Landau levels with both Rashba and Dresselhaus coupling

An electron in the continuum plane has H = ½π² + 0.6(σ_xπ_y − σ_yπ_x) + 0.3(σ_xπ_x − σ_yπ_y), with π = p + ½(−y, x) for a field B = 1, Pauli matrices σ and ħ = m = e = 1. With n the Landau index, the parity (−1)ⁿσ_z is conserved. Enclose E, the third Landau level of parity −1.

Bounds, including intermediate ones, are rounded outwards (lower ones down, upper ones up). Relative gaps and percentages come from the printed numbers.

The state (n, σ_z) has energy (n + ½). The Rashba term joins (n, ↑) to (n + 1, ↓), with the squared element 2·1·0.6²(n + 1) = 0.72(n + 1). The Dresselhaus term joins (n, ↓) to (n + 1, ↑), with 0.18(n + 1). The sector is a chain with energies aᵢ and bonds bᵢ from i to i + 1:
i | n, spin | aᵢ | bᵢ²
0 | 0, ↓ | 0.5 | 0.18
1 | 1, ↑ | 1.5 | 1.44
2 | 2, ↓ | 2.5 | 0.54
3 | 3, ↑ | 3.5 | 2.88
4 | 4, ↓ | 4.5 | 0.9
5 | 5, ↑ | 5.5 | 4.32
6 | 6, ↓ | 6.5 | 1.26
7 | 7, ↑ | 7.5 | 5.76
8 | 8, ↓ | 8.5 | 1.62
9 | 9, ↑ | 9.5 | 7.2
10 | 10, ↓ | 10.5 | 1.98
11 | 11, ↑ | 11.5 | 8.64

Cutting the chain gives upper bounds. For lower bounds, Cauchy–Schwarz trades each bond b of the tail for shifts −w and −b²/w of its two sites. If the tail then stays above ε, there are at most as many levels below ε as negative pivots dᵢ = aᵢ − ε − bᵢ²/dᵢ₊₁.

Keep 5 sites, with w alternating between 0.38 and 1.1 from b₄ on. Site 5 becomes 5.5 − 1.1 − 0.9/0.38 ≥ 2.03, and site 6 becomes 6.5 − 0.38 − 4.32/1.1 ≥ 2.19. Every two sites these rise by 1.1 and 0.69. At ε = 2.00:
  d₄ = 2.5 − 0.38 ≈ 2.12
  d₃ = 1.5 − 2.88/2.12 ≈ 0.1415
  d₂ = 0.5 − 0.54/0.1415 ≈ −3.316
  d₁ = −0.5 + 1.44/3.316 ≈ −0.0657
  d₀ = −1.5 + 0.18/0.0657 ≈ 1.2
With two negative pivots, E ≥ 2.00. The plain cut at ε = 2.13 has
  d₄ = 2.37
  d₃ = 1.37 − 2.88/2.37 ≈ 0.1548
  d₂ = 0.37 − 0.54/0.1548 ≈ −3.12
  d₁ = −0.63 + 1.44/3.12 ≈ −0.168
  d₀ = −1.63 + 0.18/0.168 ≈ −0.56
With three negative pivots, E ≤ 2.13.

Keep 10 sites, with w alternating between 0.88 and 0.24 from b₉ on. Site 10 becomes 10.5 − 0.24 − 7.2/0.88 ≥ 2.0781818, and site 11 becomes 11.5 − 0.88 − 1.98/0.24 ≥ 2.3700000. Every two sites these rise by 0.36 and 0.50. At ε = 2.0125070:
  d₉ = 7.487493 − 0.88 ≈ 6.607493
  d₈ = 6.487493 − 1.62/6.607493 ≈ 6.2423168
  d₇ = 5.487493 − 5.76/6.2423168 ≈ 4.56475867
  d₆ = 4.487493 − 1.26/4.56475867 ≈ 4.21146526
  d₅ = 3.487493 − 4.32/4.21146526 ≈ 2.4617217
  d₄ = 2.487493 − 0.9/2.4617217 ≈ 2.1218952
  d₃ = 1.487493 − 2.88/2.1218952 ≈ 0.1302158
  d₂ = 0.487493 − 0.54/0.1302158 ≈ −3.659469
  d₁ = −0.512507 + 1.44/3.659469 ≈ −0.1190073
  d₀ = −1.512507 + 0.18/0.1190073 ≈ 0.0000053
With two negative pivots, E ≥ 2.0125070. The plain cut at ε = 2.0125099 has
  d₉ = 7.4874901
  d₈ = 6.4874901 − 1.62/7.4874901 ≈ 6.271129213
  d₇ = 5.4874901 − 5.76/6.271129213 ≈ 4.568995232
  d₆ = 4.4874901 − 1.26/4.568995232 ≈ 4.2117183086
  d₅ = 3.4874901 − 4.32/4.2117183086 ≈ 2.46178047664
  d₄ = 2.4874901 − 0.9/2.46178047664 ≈ 2.121901044217
  d₃ = 1.4874901 − 2.88/2.121901044217 ≈ 0.13021662683
  d₂ = 0.4874901 − 0.54/0.13021662683 ≈ −3.65944576
  d₁ = −0.5125099 + 1.44/3.65944576 ≈ −0.11900769
  d₀ = −1.5125099 + 0.18/0.11900769 ≈ −0.0000026
With three negative pivots, E ≤ 2.0125099.

In exact arithmetic, with gaps relative to the cyclotron energy 1:
sites | first w | lower | upper | relative gap | seconds
3 | 0.93 | 1.5 | 3.4 | 1.9 | 0.03
4 | 1.4 | 1.98 | 2.84 | 0.86 | 0.04
5 | 0.38 | 2.00 | 2.13 | 0.13 | 0.04
6 | 1.1 | 2.009 | 2.046 | 0.037 | 0.04
8 | 0.93 | 2.01250 | 2.01301 | 5.1e-4 | 0.03
10 | 0.88 | 2.0125070 | 2.0125099 | 2.9e-6 | 0.03
12 | 0.85 | 2.0125070871 | 2.0125070951 | 8.0e-9 | 0.04

The eigenstate's weights on sites 0 to 9 are about 0.01091, 0.13867, 0.01491, 0.47488, 0.30376, 0.04511, 0.01099, 6.6e-4, 9.8e-5 and 3.6e-6 (uncertified). They give ⟨σ_z⟩ ≈ 0.319. Second-order perturbation theory from site 2 gives 2.5 + 1.44/1 − 0.54/1 ≈ 3.400, which is above the best upper bound by 139% of 1.

The first three levels of each parity:
parity | level | lower | upper
+1 | 1 | −0.03536 | −0.03535
+1 | 2 | 1.17618 | 1.17619
+1 | 3 | 2.10586 | 2.10587
−1 | 1 | 0.20346 | 0.20347
−1 | 2 | 0.87951 | 0.87952
−1 | 3 | 2.01250 | 2.01251
The ground level has parity +1, and the first gap lies between 0.23881 and 0.23883.